The Hartree–Fock weight in quadricyclane, from energy moments

Quadricyclane, C₇H₈, has the SMILES C1C2C3C2C2C1C32, whose order numbers its heavy atoms. The conformer taken has these (x, y, z) in Å and their images under x → −x and y → −y: C1 (0, 0, −1.48), C2 (0, −1.15, −0.48), C3 (−0.76, −0.78, 0.78), H on C1 (−0.89, 0, −2.12), H on C2 (0, −2.19, −0.81), H on C3 (−1.45, −1.43, 1.30). Ĥ is the Coulomb Hamiltonian of 8 electrons (42 more are frozen) in 6 orbitals: 10a₁² 5b₁² 3a₂² 7b₂² of Hartree–Fock (RHF) in cc-pVDZ, and the span of their 2 most occupied MP2 natural virtuals. Its rounded integrals define a finite-basis problem, not the continuum one. Energies are in mEh, with totals counted from E(RHF) = −269.637 Eh. The Fock levels are 10a₁ −436, 5b₁ −397, 3a₂ −388, 7b₂ −332, 6b₁ 368 and 4a₂ 504. Percentages are uncertified weights of vectors in excitations i → a of the RHF determinant (only the largest are listed).

ψ is the lowest of 33 ¹A₁ states (in C₂v), with energy E₀. Bound w = |⟨Φ|ψ⟩|², for the RHF determinant Φ, from its Lanczos coefficients a_k (diagonal) and b_k, which encode its energy moments, and a sharp floor under the second level. Bounds are rounded outwards. Widths are taken from the printed bounds; other table entries, intermediate steps and diagnostics use unrounded values.

As exceptions, (V/D)², the share of the variance and the share of the slack come from the printed numbers.

The second ¹A₁ level (97% 5b₁ → 6b₁), rounded down, is β = 512. A verified Cholesky factorization of Ĥ − β plus a rank-one term proves that only ψ lies below it (this step needs the whole matrix, and is not timed below). So w is Φ's whole weight below 512. These are the heaviest excitations in ψ, each with the norm V and mean energy D of its part of ĤΦ, and the first-order weight (V/D)² (all uncertified):
excitation | coupling V | energy D | (V/D)² | weight in ψ
10a₁ 7b₂ → 6b₁ 4a₂ | 82 | 1252 | 0.0043 | 0.0056
5b₁ 3a₂ → 6b₁ 4a₂ | 58 | 1279 | 0.0021 | 0.0026
7b₂² → 4a₂² | 57 | 1135 | 0.0025 | 0.0024
7b₂² → 6b₁² | 33 | 839 | 0.0015 | 0.0016
10a₁² → 6b₁² | 42 | 1095 | 0.0015 | 0.0014

Their V² make up 76% of the variance, b₁² = 145.48². With a₁ = 0, Cantelli's inequality gives w ≥ 512²/(512² + 145.48²) ≈ 0.925. Next, a₂ = 1104.27, so the Ritz values are 552.135 ∓ √(552.135² + 145.48²) = −18.84 and 1123.11. As E₀ is below the first, averaging (Ĥ − 1123.11)² in Φ gives w ≤ (145.48² + 1123.11²)/1141.95² ≈ 0.984 (Gauss). For the other side, the pivots of the Lanczos matrix minus β start from d₁ = −512, with d₂ = 1104.27 − 512 + 145.48²/512 = 633.6. Closing the chain with a* = β + b₂²/d₂ = 512 + 185.14²/633.6 = 566.1 makes β an eigenvalue, with the levels −19.9, 512 and 1178.2 (Gauss–Radau) and the lowest eigenvector (1, −0.1365, 0.0431). No spectrum with these moments has less weight below β (Chebyshev–Markov–Stieltjes), so w ≥ 1/(1 + 0.1365² + 0.0431²) ≈ 0.9799.

Repeating this for 4 steps (0.1 ms to find a_k and b_k), the lowest levels also enclose E₀ (Lehmann, Ritz). The last column uses the uncertified w = 0.98257:
k | a_k | b_k | d_k | a* | E₀ ≥ | E₀ ≤ | w ≥ | w ≤ | width/(1 − w)
1 | 0 | 145 | −512 | 471 | −41.4 | 0 | 0.925 | 1 | 4.3
2 | 1104 | 185 | 634 | 566 | −19.9 | −18.8 | 0.9799 | 0.9835 | 0.21
3 | 1724 | 531 | 1158 | 755 | −19.265 | −19.175 | 0.98232 | 0.98274 | 0.024
4 | 1458 | 309 | 703 | 647 | −19.2219 | −19.2167 | 0.982549 | 0.982582 | 0.0019

At k = 3, 60% of the slack is in the lower bound, whose spectrum puts 0.0012 at 512. The true second level has 3.2×10⁻⁸, and the heaviest excited levels have 0.0058 at 994 (42% 3a₂² → 6b₁²), 0.0029 at 1150 (64% 10a₁ 7b₂ → 6b₁ 4a₂) and 0.0051 at 1180 (35% 5b₁ 3a₂ → 6b₁ 4a₂), uncertified. Lowering β to 246 or 87 would leave w ≥ 0.9815 or 0.9771. Knowing E₀ = −19.22 would give Eckart's w ≥ 512/531.22 ≈ 0.963, and Gordon's w ≤ 1/(1 + (19.22/145.48)²) ≈ 0.983, and then [0.98216, 0.98261] at k = 2, [0.982529, 0.982571] at k = 3 and [0.9825666, 0.9825690] at k = 4.